Ground-state energy of soft matter in 7 dimensions with the contact repulsion max(0, 1 − r/1.6)^(3/2)

Identical classical particles lie in 7 dimensions at mean density 1, with the pair energy v(r) = max(0, 1 − r/1.6)^(3/2). They may coincide. Bound e₀, the infimum of the energy per particle e over all periodic configurations, with any cell and any number of particles in it.

Bounds are rounded outwards (lower ones down, upper ones up) after allowing for numerical error, which can move even a round value. Unless stated otherwise, gaps come from the printed bounds, and shares of the gap are rounded so that they add up.

Poisson summation gives, for any smooth and rapidly falling radial h,
e = [ĥ(0) − h(0)]/2 + ½ Σ n (v − h)(r) + ½ Σ m ĥ(k),
where n is the mean number of partners at distance r, m ≥ 0 is the Bragg intensity at |k| > 0 (1 for each reciprocal vector of a lattice), and transforms use exp(−2πik·x). The first term is Cohn and Kumar's bound if h ≤ v and ĥ ≥ 0. Numerically v̂(0) = 7.123, and v̂ dips to −0.040 at k = 1.03, so h = v isn't allowed. The E₇* crystal has its first Bragg shell at 1.346, and putting that at the dip would take (1.346/1.03)⁷ = 6.5 particles per site.

The best trial crystal from a wider scan, and four of its rivals, with each pair on a site costing v(0) = 1. Both v and e use the unrounded r, and e covers all shells, with the tail bounded.
crystal | per site | first three r (n) on other sites | v(r) | e, at most
E₇ | 3 | 1.575 (378), 2.227 (2268), 2.727 (6216) | 0.00200, 0, 0 | 1.3779
D₇⁺ | 4 | 1.613 (256), 1.724 (336), 2.361 (1792) | 0, 0, 0 | 1.501
E₇ | 4 | 1.641 (504), 2.32 (3024), 2.842 (8288) | 0, 0, 0 | 1.501
D₇⁺ | 3 | 1.548 (192), 1.655 (252), 2.266 (1344) | 0.00591, 0, 0 | 1.568
E₇* | 4 | 1.569 (224), 1.811 (504), 2.396 (2304) | 0.00273, 0, 0 | 1.806
Thick alternating slabs of two crystals do better: E₇ with 4 per site (volume 0.83 per particle, e ≤ 1.51488) and E₇ with 3 per site (volume 1.1 per particle, e ≤ 1.02191). The lever rule gives them 10/27 and 17/27 of the particles, so e₀ ≤ 1.2045.

A certificate of degree 3. With x = 0.8πr² and y = πk²/0.8, the transform takes x, x², x³ times e⁻ˣ to 3.5 − y, 15.75 − 9y + y², 86.625 − 74.25y + 16.5y² − y³ times 0.8^(−7/2) e⁻ʸ. So
h = (0.895 + 0.018x + 0.146x² − 0.0266x³) e⁻ˣ has
ĥ = 0.8^(−7/2) (0.953275 + 0.64305y − 0.2929y² + 0.0266y³) e⁻ʸ.
Interval arithmetic proves h ≤ v and ĥ ≥ 0. It's nearly tight at r = 0.24 (v = 0.7837, h = 0.7792), r = 1.6 (v = 0, h = −4.826×10⁻⁵) and k = 1.24 (ĥ = 6.8×10⁻⁵). With ĥ(0) = 2.0816 it gives e₀ ≥ 0.59.

Higher degrees, verified in the same way, with the best of five widths. Gaps are relative to the upper bound. The shells (uncertified) are the first with a weight over 0.001 in the relaxed optimum, the cheapest n, m ≥ 0 that obey Poisson's formula to that degree. No configuration need have them.
degree | x/πr² | r (n) | k (m) | lower bound | gap | seconds (for that width)
3 | 0.8 | 0.237 (1.56), 1.599 (485) | 1.24 (184) | 0.613 | 49% | 0.04
7 | 0.8 | 0.247 (2.14), 1.599 (441), 2.363 (4435) | 1.174 (139), 1.755 (1255) | 0.833 | 31% | 0.07
15 | 0.8 | 0.274 (2.33), 1.599 (430), 2.29 (2858) | 1.16 (129), 1.698 (863) | 0.883 | 27% | 0.09
27 | 1 | 0.275 (2.34), 1.599 (430), 2.285 (2747) | 1.159 (128), 1.695 (841) | 0.8864 | 26% | 0.09
Degree 41 gave no better verified bound. So 0.8864 ≤ e₀ ≤ 1.2045.

The gap, from unrounded values, shell by shell in the best trial state (within a slab, m is multiplied by its density):
crystal, per site | shell | n or m | share of gap
E₇, 4 | r = 0 | 3 | 20.4%
E₇, 4 | r = 1.598 | 504 | 0.2%
E₇, 4 | k = 1.084 | 67.5 | 9.7%
E₇, 4 | k = 1.252 | 152 | 9.3%
E₇, 3 | r = 0 | 2 | 23.1%
E₇, 3 | r = 1.596 | 378 | 1.0%
E₇, 3 | k = 1.085 | 50.9 | 12.0%
E₇, 3 | k = 1.253 | 115 | 12.0%
The density difference between the slabs, which is intensity near k = 0, supplies 7.8%. Farther shells supply 4.5%.

The last h also proves e₀ ≥ 1.32803ρ − 0.44163 at every density ρ. If no two particles are closer than r₀, h ≤ v is only needed beyond it, and degree 41 gives e ≥ 0.887 for r₀ = 0.3, e ≥ 0.972 for r₀ = 0.5 and e ≥ 1.2059 for r₀ = 0.7. So no configuration that keeps all particles 0.7 apart can reach e₀.